Using the spin of an open shell in a 2-RDM bound: 7 electrons in 6 orbitals of the radical [CH2]N1C=C1OC with its C3–C4 bond stretched to 1.60 Å

The radical C₄H₆NO (SMILES [CH2]N1C=C1OC, with its heavy atoms numbered from the left), with its C3–C4 bond stretched from 1.42 to 1.60 Å. Bond lengths in Å: C1–N 1.28; N–C3 1.36; N–C4 1.44. We keep 7 electrons in 6 localized ROHF/6-31G orbitals of the doublet, and freeze the other 38. Filled in the mean field: 1 = σ(N–C4), 2 = π(C1–N), 3 = p(C1) + sp(C3) − sp(C4). Half filled: 4 = p(C3) − sp(C4). Empty: 5 = π*(C1–N–C3), 6 = σ*(N–C4).

H = Σ h_pq E_pq + ½ Σ (pq|rs)(E_pq E_rs − δ_qr E_ps), where E_pq = a_p†a_q + b_p†b_q, and a and b annihilate up and down electrons. Our bounds are for this finite model, defined by these rounded integrals, with h_pq = h_qp, (pq|rs) = (qp|rs) = (rs|pq) and all others zero. Repulsion integrals under 15 were replaced by their mean field. All energies are in millihartree.
h11 = −3540, h22 = −2726, h33 = −2334, h44 = −2255, h55 = −2293, h66 = −2462, h12 = −13, h13 = 58, h14 = 23, h16 = −188, h23 = 308, h24 = 5, h25 = 459, h34 = −108, h35 = −71, h36 = −34, h45 = 47, h46 = −113, h56 = −31
(11|11) = 735, (11|22) = 451, (11|33) = 335, (11|44) = 399, (11|55) = 429, (11|66) = 636, (22|22) = 503, (22|33) = 295, (22|44) = 255, (22|55) = 470, (22|66) = 386, (33|33) = 431, (33|44) = 327, (33|55) = 334, (33|66) = 333, (44|44) = 515, (44|55) = 262, (44|66) = 459, (55|55) = 471, (55|66) = 376, (66|66) = 646
(12|12) = 27, (14|14) = 17, (15|15) = 21, (16|16) = 155, (23|23) = 30, (25|25) = 134, (34|34) = 69, (35|35) = 81, (46|46) = 33
(11|16) = 68, (11|23) = −61, (11|25) = −141, (11|34) = 35, (11|35) = 34, (11|36) = 17, (11|45) = −20, (11|46) = 39, (22|16) = 99, (22|25) = −56, (22|35) = 80, (22|45) = −18, (22|46) = 28, (33|23) = −30, (33|25) = −38, (33|34) = −47, (33|35) = −76, (33|45) = 26, (44|13) = −16, (44|14) = −23, (44|16) = −77, (44|23) = −36, (44|25) = −48, (44|34) = 85, (44|35) = −36, (44|45) = −18, (55|14) = 16, (55|16) = 91, (55|25) = −43, (55|34) = −27, (55|35) = 52, (55|46) = 23, (66|23) = −55, (66|25) = −116, (66|34) = 62, (66|45) = −24
(12|15) = −22, (12|56) = −16, (14|16) = 24, (15|56) = 15, (16|25) = −51, (16|34) = −38, (16|35) = 32, (16|46) = 17, (23|25) = 57, (23|35) = 19, (25|35) = 15, (34|35) = 24, (34|45) = −24, (35|45) = −23

How cheaply can we narrow the window on the energy E of the lowest doublet, and how much comes from its spin alone? The variational 2-RDM (two-electron reduced density matrix) lower bound, or bootstrap, is a semidefinite program. Its unknowns are the one- and two-body moments (expectation values), and it minimizes ⟨H⟩ under conditions that the true state meets. The moments that it finds, the minimizer, need not be those of any state. They can be taken real, and averaged over spin rotations. For an open shell, averaging over rotations makes the program smaller but the bound weaker. We start with the sum rules ⟨N⟩ = 7, ⟨E_pq N⟩ = 7⟨E_pq⟩ and ⟨S²⟩ = ¾, and with ⟨O†O⟩ ≥ 0 for every O that removes two electrons (the P condition), adds two (Q) or moves one (G). Our plan from the start is to take the state with Sz = S in place of the average over rotations. In the first step we compare that with some cheap conditions, and then we set a target for the gap. At each later step we try further conditions, going on to larger ones, up to a limit, if none gains much. We shortlist them by their results, and from that list keep the cheapest that meets the target, or else the cheapest that gains at least two thirds as much as the best.

For orbital 1, say, α1 = a1†a1, β1 = b1†b1, α1′ = 1 − α1, n1 = E11, m1 = 2 − n1, q1 = n1 − 1, S1 is its spin, and z1 and s1 project on zero and single occupation. A configuration lists the number of electrons in each orbital. The upper bound comes from a trial state, here the lowest doublet eigenvector, at −11762.020. Its main configurations, with their weights rounded down, are 222100 91.3%, 202120 2.2%, 221110 1.8%, 220120 1.3%, 211120 0.93%, 022102 0.51%. Numbers are computed in floating point unless they are called proved. Proved bounds are rounded outwards. Unproved energies and gains can be off by 1 in their last digit, as we round them so that they add up. Working uses the printed numbers, an expectation value given without working uses the unrounded moments, and a 0 may be a small number rounded.

Step 1. P, Q and G give −11769.405, which leaves a gap of 7.385. We show a few of the moments, rounded, in units of 10⁻⁴. We mostly pick ones that differ a lot from the trial state's, or that a test below depends on.
moment | meaning | trial state | minimizer
q4 | excess electrons in orbital 4 | 33 | 163
z1 | σ(N–C4) empty | 60 | 85
S1·S4 | spin correlation of σ(N–C4) and orbital 4 | 0 | 27
S1·S6 | spin correlation of σ(N–C4) and σ*(N–C4) | −49 | −63
S2·S4 | spin correlation of π(C1–N) and orbital 4 | −25 | 52
S4·S6 | spin correlation of orbital 4 and σ*(N–C4) | 1 | 36
E52² | a pair from π(C1–N) to π*(C1–N–C3) | −2932 | −3153
Against the trial state, the minimizer changes the terms of H that move no electrons by +12.09. Among the others, it saves most on moving a pair from π(C1–N) to π*(C1–N–C3) (−2.97), then a pair from orbital 3 to π*(C1–N–C3) (−2.72), then a pair from σ(N–C4) to σ*(N–C4) (−2.70).

In this step we search separately for inequalities that involve the total spin, and reserve up to two numbered tests for them, even if other kinds of test promise more. To find the other numbered tests, we scan thousands of simple inequalities and equations at the minimizer, and pick a few that it breaks, favouring short ones with a large estimated gain.

(1) Let T = S1 + S6, the spin of σ(N–C4) and σ*(N–C4), and R = S − T. They must couple to spin ½, so T·S = ½(S² + T² − R²) is 0 if T² = 0, and otherwise has these ranges: T² = ¾, −¼ to ¾; T² = 2, −½ to 1. So T² − T·S ≥ 0.
⟨T·R⟩ = ⟨S1·S2 + S1·S3 + S1·S4 + S1·S5 + S2·S6 + S3·S6 + S4·S6 + S5·S6⟩ = −2 + 2 + 27 + 22 + (−1) + 0 + 36 + (−27) = 57
With T·S = T² + T·R, ⟨T² − T·S⟩ = ⟨−T·R⟩ = −57, which is impossible. The trial state gives 1.8.

(2) W = 5 S1·S6 − 3 S1·S5 vanishes unless σ(N–C4) has an unpaired electron. If only orbital 6 has one too, W ≥ −15/4, and if only 5 has, W ≥ −¾. If both have, W is ½ in the quartet and −4 or 3 in the doublets. So W ≥ −4 s1.
⟨4 s1 + 5 S1·S6 − 3 S1·S5⟩ = 4(75) + 5(−63) − 3(22) = −81, which is impossible. The trial state gives 25.5.

(3) X = β1′ + β4 + α6 − α1′ − β6 takes integer values, so X(X − 1) ≥ 0.
⟨½X(X − 1)⟩ = ⟨α1′ + β6 − α1′β1′ − α1′β4 + β1′β4 − α1′α6 + β1′α6 + α1′β6 − β1′β6 + β4α6 − β4β6 − α6β6⟩ = 122 + 133 − 85 − 75 + 56 − 121 + 80 + 80 − 121 + 50 − 74 − 81 = −36, which is impossible. The trial state gives 4.3.

Erdahl's T1 condition is ⟨O†O + OO†⟩ ≥ 0 for any sum O of products of three annihilators. The three-body terms cancel. T2 is like T1, but for products of a creator followed by two annihilators. Three sets in braces give the orbitals for each of O's three factors. Doublet or quartet limits O to that spin. We can ask that a few orbitals have a positive reduced density matrix, with only the electron numbers and spins that the other orbitals can complete. Its higher moments are new unknowns, shared with any other condition on those orbitals.
A condition's cost is its number of Lagrange multipliers: one for an equation or inequality, and r(r + 1)/2 for each spin block with r rows, which makes 2034 for P, Q and G. Its least eigenvalue is that of its matrix at the current minimizer, in the moments' units, with a row for each distinct product of operators. Its gain is the rise in the bound when we add it and solve again. A density matrix has a row for each allowed state. Higher moments are chosen to make the least eigenvalue as large as possible, even where kept conditions share them.
Instead of averaging over rotations, we can take the member |ψ⟩ of the multiplet with Sz = S. Its up and down moments are then separate unknowns, the sum rules say that N↑ − 4, N↓ − 3 and S₊ = Σ a_p†b_p annihilate it, and each block has one change in Sz instead of one spin.
To search for good orbitals for a type of condition, we estimate the gains of many choices, solve with up to three of the most promising, and list the best. Other candidates may just take the orbitals of a numbered test. In all we solve with 14 conditions, and list 9.
condition | cost | least eigenvalue | gain
(3) alone | 1 | – | 0.142
(1) for every choice of orbitals | 15 | – | 0.121
density matrix of {1,5,6} | 104 | −2.1 | 0.517
(2) for every choice of orbitals | 120 | – | 0.163
quartet T2 on {1,3,5}†{1,5,6}{4,5,6} | 171 | −59 | 0.676
T2 on {2,3,5}†{4}{2,3,4,5} | 276 | −125 | 0.765
T1 on {4}{3,5,6}{1,2,3,4,5} | 321 | −94 | 1.215
density matrices of {1,3,6}, {1,4,6}, {2,3,5} and {3,4,5} | 416 | −11 | 2.165
P, Q and G for Sz = S | 5772 | – | 4.232
Taking Sz = S gains most in this table, but we put a low cap on the others' cost. Adding all of T1 instead would gain 4.454 at a cost of 2695. As planned, we take Sz = S from now on, and the gap falls to 3.153. We set a target of 0.3.

Step 2.
moment | meaning | trial state | minimizer
z1 | σ(N–C4) empty | 60 | 77
n5n6 | electrons in π*(C1–N–C3) times electrons in σ*(N–C4) | 73 | 253
α4 − β4 | spin density of orbital 4 | 9645 | 9571
α5 − β5 | spin density of π*(C1–N–C3) | 99 | 133
E61² | a pair from σ(N–C4) to σ*(N–C4) | −1488 | −1599

The negative eigenvalues of the whole T1 matrix, over spin orbitals, add up to −820 in those units, with most weight on products of the orbitals 126 (7%), 155 (6%), 346 (6%) and 146 (5%). Those of T2 add up to −4068, led by 5†16 (3%), 5†36 (3%), 3†15 (2%) and 1†16 (2%).

(4) X = α1′ + β5 − α6 takes integer values, so X(X − 1) ≥ 0.
⟨½X(X − 1)⟩ = ⟨α6 + α1′β5 − α1′α6 − β5α6⟩ = 123 + 60 − 110 − 80 = −7, which is impossible. The trial state gives 3.4.

(5) W = 3 S1·S6 − 5 S1·S5 vanishes unless σ(N–C4) has an unpaired electron. If only orbital 6 has one too, W ≥ −9/4, and if only 5 has, W ≥ −5/4. If both have, W is −½ in the quartet and −3 or 4 in the doublets. So W ≥ −3 s1.
⟨3 s1 + 3 S1·S6 − 5 S1·S5⟩ = 3(67) + 3(−53) − 5(20) = −58, which is impossible. The trial state gives 50. Mixing in 58/108 ≈ 54% of the trial state would repair it, so alone it can close at most that much of the gap.

(6) This tests the amplitude for moving two electrons from π(C1–N) and π*(C1–N–C3) to σ(N–C4) and σ*(N–C4) with the T2 operators u = b5†a1a6, v = b1†a1a2 and w = b6†a3a6, writing (u,v) for ⟨u†v + vu†⟩.
(u,u) = ⟨α1β5′α6 + α1′β5α6′⟩ = ⟨α6 + α1′β5 − α1′α6 − β5α6⟩ = 123 + 60 − 110 − 80 = −7, which is already impossible
(v,v) = ⟨α1β1′α2 + α1′β1α2′⟩ = ⟨β1′ − α1′β1′ + α1′α2′ − β1′α2′⟩ = 111 − 77 + 16 − 21 = 29
(w,w) = ⟨α3α6β6′ + α3′α6′β6⟩ = ⟨α6 − α3′α6 + α3′β6 − α6β6⟩ = 123 − 25 + 7 − 71 = 34
(u,v) = ⟨−a6†b1†b5a2⟩ = −11
(u,w) = ⟨−a1†b6†b5a3⟩ = 6
(v,w) = 0
For O = 6u + 2v − w, (O,O) = 36(−7) + 4(29) + 34 + 24(−11) − 12(6) − 4(0) = −438, which is impossible. The trial state gives 218. So alone it can close at most 438/656 ≈ 67% of the gap.

T2′ extends T2 by letting each of its two squares add its own single annihilators, on any of the same orbitals, to O. Braces limit O to some orbitals. Spin-resolved P, Q and G count only the part of O|ψ⟩ whose spin equals its Sz = M ≥ 0. With O′ = [S₊, O] and O″ = [S₊, O′], its squared norm is ⟨O†O⟩ − ⟨O′†O′⟩/(2M + 2) + ⟨O″†O″⟩/(2(2M + 2)(2M + 3)). The quadrupole sum rules say that all two-body operators of spin 2 have zero expectation in a doublet.
We solve with 29 conditions, and list 12. From a long list like this one we also drop some at random, but never the best of all.
condition | cost | least eigenvalue | gain
(5) alone | 1 | – | 0.027
(6) alone | 1 | – | 0.043
quadrupole sum rules | 120 | – | 0.274
density matrix of {1,5,6} | 218 | – | 0.449
T1 on {2,3,4,5} | 620 | −27 | 0.462
spin-resolved Q | 786 | −25 | 0.108
spin-resolved P | 786 | −3.9 | 0.033
T2 on {1,3,5,6}†{6}{1,5,6} | 884 | −19 | 0.256
T1 on {1,2,3,4,5} | 2660 | −35 | 0.878
T2′ on {2,3,4,5}†{1,6}{4,6} | 2912 | −24 | 0.455
spin-resolved G | 3294 | −30 | 0.413
T1 on {2,4,5,6}{2,4,5,6}{1,3,4,5,6} | 4964 | −37 | 1.431
We keep T1 on {2,4,5,6}{2,4,5,6}{1,3,4,5,6}, and the gap falls to 1.722.

Step 3.
moment | meaning | trial state | minimizer
z1 | σ(N–C4) empty | 60 | 72
n5n6 | electrons in π*(C1–N–C3) times electrons in σ*(N–C4) | 73 | 171
α3 − β3 | spin density of orbital 3 | 235 | 250
α4 − β4 | spin density of orbital 4 | 9645 | 9609
E61² | a pair from σ(N–C4) to σ*(N–C4) | −1488 | −1558

The negative eigenvalues of T1 add up to −219, led by 255 (9%), 136 (8%), 155 (7%) and 166 (5%). Those of T2 add up to −1357, led by 5†16 (4%), 1†16 (4%), 5†36 (3%) and 3†25 (3%).

(7) This tests the amplitude for moving an electron from σ(N–C4) to σ*(N–C4) with the T2 operators u = b1†a1a6, v = b5†a1a5 and w = b2†a1a5.
(u,u) = ⟨α1β1′α6 + α1′β1α6′⟩ = ⟨α1′ − α1′β1′ − α1′α6 + β1′α6⟩ = 103 − 72 − 102 + 72 = 1
(v,v) = ⟨α1α5β5′ + α1′α5′β5⟩ = ⟨α5 − α1′α5 + α1′β5 − α5β5⟩ = 703 − 40 + 40 − 497 = 206
(w,w) = ⟨α1β2′α5 + α1′β2α5′⟩ = ⟨α1′ − α1′β2′ − α1′α5 + β2′α5⟩ = 103 − 19 − 40 + 317 = 361
(u,v) = ⟨−a6†b5†b1a5⟩ = 23
(u,w) = ⟨−a6†b2†b1a5⟩ = −21
(v,w) = ⟨b5†b2α1′ − b5†b2α5⟩ = 0 − 62 = −62
For O = 20u − 2v + w, (O,O) = 400(1) + 4(206) + 361 − 80(23) + 40(−21) − 4(−62) = −847, which is impossible. The trial state gives 1654. So alone it can close at most 847/2501 ≈ 34% of the gap.

We solve with 15 conditions, and list 12.
condition | cost | least eigenvalue | gain
(7) alone | 1 | – | 0.010
quadrupole sum rules | 120 | – | 0.082
density matrix of {1,5,6} | 218 | – | 0.212
T2 on {1,2,5}†{1}{5,6} | 384 | −3.1 | 0.024
spin-resolved Q | 786 | −4.8 | 0.019
spin-resolved P | 786 | −1.1 | 0.004
T1 on {2,3}{1,2,3,5}{1,3,4,5} | 1650 | −11 | 0.149
T1 on {1,2,3,4,5} | 2660 | −12 | 0.185
spin-resolved G | 3294 | −14 | 0.163
T2 on {1,3,5,6}†{1,6}{1,4,5,6} | 5112 | −9.4 | 0.199
all of T1 | 8610 | −22 | 0.817
T2′ on {1,2,3,5,6}†{1,5,6}{1,2,5,6} | 14270 | −11 | 0.244
We keep all of T1, and the gap falls to 0.905.

Step 4. The unit is now 10⁻⁵.
moment | meaning | trial state | minimizer
m1n5 | holes in σ(N–C4) times electrons in π*(C1–N–C3) | 774 | 1092
n5n6 | electrons in π*(C1–N–C3) times electrons in σ*(N–C4) | 725 | 1084
α3 − β3 | spin density of orbital 3 | 2350 | 2487
α4 − β4 | spin density of orbital 4 | 96453 | 96172
E61² | a pair from σ(N–C4) to σ*(N–C4) | −14885 | −15331
Against the trial state, the minimizer changes the terms of H that move no electrons by +2.42. Among the others, it saves most on moving a pair from σ(N–C4) to σ*(N–C4) (−0.69), then two electrons from σ(N–C4) and π(C1–N) to π*(C1–N–C3) and σ*(N–C4) (−0.38), then a pair from π(C1–N) to π*(C1–N–C3) (−0.38).

The negative eigenvalues of T2 add up to −2898, led by 1†16 (5%), 6†16 (4%), 2†25 (4%) and 3†16 (3%).

(8) In a doublet, the spins of orbitals 3 and 4 are correlated equally along every axis, since S3·S4 − 3 S3z S4z has spin 2, which can't couple ½ to ½.
⟨S3·S4 − 3 S3z S4z⟩ = ⟨½ α3′α4 − ½ β3′α4 − ½ α3′β4 − a3†b4†b3a4 + ½ β3′β4⟩ = ½(2186) − ½(3340) − ½(217) − 238 + ½(1794) = −26.5, which is impossible.

We solve with 12 conditions, and list 11.
condition | cost | least eigenvalue | gain
quadrupole sum rules | 120 | – | 0.053
density matrix of {1,5,6} | 218 | – | 0.023
spin-resolved P | 786 | −5.1 | 0.001
spin-resolved Q | 786 | −13 | 0.006
spin-resolved G | 3294 | −45 | 0.060
T2 on {1,4,5,6} | 8432 | −17 | 0.016
T2′ on {1,4,5,6} | 9912 | −19 | 0.020
T2′ on {1,2,3,5,6}†{1,5,6}{1,2,5,6} | 14270 | −23 | 0.029
T2 on {1,2,3,5,6} | 33350 | −37 | 0.085
T2′ on {1,2,3,5,6} | 36960 | −73 | 0.152
all of T2 | 102132 | −116 | 0.821
We keep all of T2, and the gap falls to 0.084.

That meets the target. All three spin-resolved conditions and the quadrupole sum rules, in place of our additions, would leave 2.375. Leaving out each addition in turn would lose 0.000, 0.000 and 0.821. So all of T1, the costliest that the target can spare, could now be dropped, which would save 8610 and leave a gap of 0.084. For comparison, P, Q and G for Sz = S would leave 0.905 with all of T1 at a cost of 8610, or 0.084 with all of T2′ at a cost of 109632.

For the conditions that we kept, the Lagrange multipliers write H as a constant plus terms with nonnegative expectation values (a sum-of-squares certificate, too long to print). Rounding them and the trial state, checking in exact arithmetic and rounding the result outwards proves −11762.105 ≤ E ≤ −11762.020.
Evaluating the certificate in the trial state shows where the remaining gap is, rounded so as to add up: 0.003 in Q, 0.032 in G, 0.001 in all of T1 and 0.048 in all of T2. The other conditions have under 0.001 each.